A ground-state bootstrap for a spin-½ chain with XXX, XZ and ZX terms

Each site n ∈ ℤ has a spin ½, with Pauli matrices Xₙ, Yₙ, Zₙ, and

H = Σₙ [XₙXₙ₊₁Xₙ₊₂ − 1.5 (XₙZₙ₊₁ + ZₙXₙ₊₁)].

Without a trial state, bound ⟨YₙYₙ₊₁⟩ and the energy per site, e, in every translation-invariant ground state.

Bounds are rounded outwards (lower ones down, upper ones up). Widths and percentages come from the printed bounds.

A ground state is stationary and no local operator A can lower its energy, so ⟨[H, A]⟩ = 0 and ⟨A†[H, A]⟩ ≥ 0. Here

[H, Xₙ] = 2i(−1.5Xₙ₋₁Yₙ − 1.5YₙXₙ₊₁),
[H, Yₙ] = 2i(1.5Xₙ₋₁Xₙ − 1.5Zₙ₋₁Zₙ + 1.5XₙXₙ₊₁ − 1.5ZₙZₙ₊₁ + Xₙ₋₂Xₙ₋₁Zₙ + Xₙ₋₁ZₙXₙ₊₁ + ZₙXₙ₊₁Xₙ₊₂),
[H, Zₙ] = 2i(1.5Zₙ₋₁Yₙ + 1.5YₙZₙ₊₁ − Xₙ₋₂Xₙ₋₁Yₙ − Xₙ₋₁YₙXₙ₊₁ − YₙXₙ₊₁Xₙ₊₂).

A semidefinite program over locally translation-invariant density matrices on four spins gives only ⟨YₙYₙ₊₁⟩ ≥ −1. Each line adds one equation, or the real part of one inequality, rescaled and with its strings translated to the origin. It was picked for its gain and brevity, from up to 12 violated ones tried at that step. Its value at the previous optimum and the program's new bound follow. Any last steps that gained almost nothing are left out.
- A = 2X₁ + Z₂ + iY₁X₂: ⟨3X₁Z₂ + 3Y₁Y₂ + 6Z₁X₂ − 3X₁X₃ − 3X₁X₂X₃ − X₁Z₂Z₃ − Z₁Z₂X₃⟩ ≥ 3 (was −3.00), and now ⟨YₙYₙ₊₁⟩ ≥ −0.568.
- A = Z₁ + 2X₂ − iY₁Z₂: ⟨12X₁Z₂ + 6Y₁Y₂ + 3Z₁X₂ − 3Z₁Z₃ − 5X₁X₂X₃ + 2X₁X₂Z₄⟩ ≥ 3 (was −1.82), and now ⟨YₙYₙ₊₁⟩ ≥ −0.451.
- A = 2X₁ + iY₁X₂: ⟨5X₁Z₂ + 7Z₁X₂ − 4X₁X₃ − 2X₁X₂X₃⟩ ≥ 4 (was 3.22), and now ⟨YₙYₙ₊₁⟩ ≥ −0.364.

Starting afresh from ⟨YₙYₙ₊₁⟩ ≤ 1:
- A = Y₁ + Y₂ − 2iX₁X₂: ⟨21X₁Z₂ − 12Y₁Y₂ + 21Z₁X₂ − 12X₁X₃ − 6X₁X₂X₃ + 2X₁Z₂Z₃ + 2Z₁Z₂X₃⟩ ≥ 12 (was −12.00), and now ⟨YₙYₙ₊₁⟩ ≤ 0.805.
- A = Y₁Z₂: ⟨3Z₁ − 3X₁X₂Z₃ − 3Y₁Y₂Z₃ + 3Z₁Z₂Z₃ − 2X₁X₂Z₃Z₄ + 2Y₁Y₂X₃X₄⟩ = 0 (was −1.06), and now ⟨YₙYₙ₊₁⟩ ≤ 0.796.

Starting afresh from e ≤ 2.250:
- A = 2Y₂ − iX₁X₂ + iZ₁Z₂: ⟨21X₁Z₂ − 12Y₁Y₂ + 21Z₁X₂ − 6X₁X₃ − 6Z₁Z₃ − 14X₁X₂X₃ + 4Z₁X₃X₄⟩ ≥ 12 (was −43.68), and now e ≤ 0.038.
- A = 2X₂ + 2iX₁Y₂ − iY₁Z₂: ⟨57X₁Z₂ + 12Y₁Y₂ + 15Z₁X₂ − 12X₁X₃ + 12Z₁Z₃ − 28X₁X₂X₃ − 8Z₁X₃X₄⟩ ≥ 24 (was −13.46), and now e ≤ 0.004.
- A = X₁ + iY₁X₂ − iZ₁Y₂: ⟨3X₁Z₂ + 6Y₁Y₂ + 21Z₁X₂ + 6Z₁Z₃ − 10X₁X₂X₃ − 4X₁X₂Z₄⟩ ≥ 6 (was −18.64), and now e ≤ −0.503.

The state may be averaged over complex conjugation and over the Pauli strings that commute with H, which settles many equations. With the remaining ones that fit the window (for single strings A within it), and the inequalities of all A on k adjacent spins, the bounds are as follows. Widths are those of e, relative to the estimate |e| ≈ 2.08394 from the trial state below.

spins | k | equations | ⟨YₙYₙ₊₁⟩ | e | width / |e| | time
3 | 1 | 1 | −1 to 1 | −2.346 to 0.001 | 113% | 0.05 s
4 | 2 | 6 | −0.079 to 0.694 | −2.250 to −1.025 | 59% | 0.09 s
5 | 3 | 28 | 0.168 to 0.499 | −2.1304 to −1.506 | 30% | 1 s
6 | 3 | 120 | 0.197 to 0.479 | −2.1304 to −1.587 | 26% | 29 s

A matrix-product state of bond dimension 32 has ⟨YₙYₙ₊₁⟩ = 0.2331 and proves e ≤ −2.08394. On five spins:

conditions | ⟨YₙYₙ₊₁⟩
equations only | −1 to 0.704
equations, k = 1 | −1 to 0.702
equations, k = 2 | −0.059 to 0.539
equations, k = 3 | 0.168 to 0.499
e ≤ −2.08394 only | 0.147 to 0.507
equations, k = 3, e ≤ −2.08394 | 0.212 to 0.453

On five spins positivity alone gives e ≥ −2.1322, and commutators raise that to −2.1304, closing about 4% of its gap to −2.08394. Without a trial state, the best bounds are 0.197 ≤ ⟨YₙYₙ₊₁⟩ ≤ 0.479 and −2.1304 ≤ e ≤ −1.587. They come from the first table's row for six spins. The programs' certificates are not printed.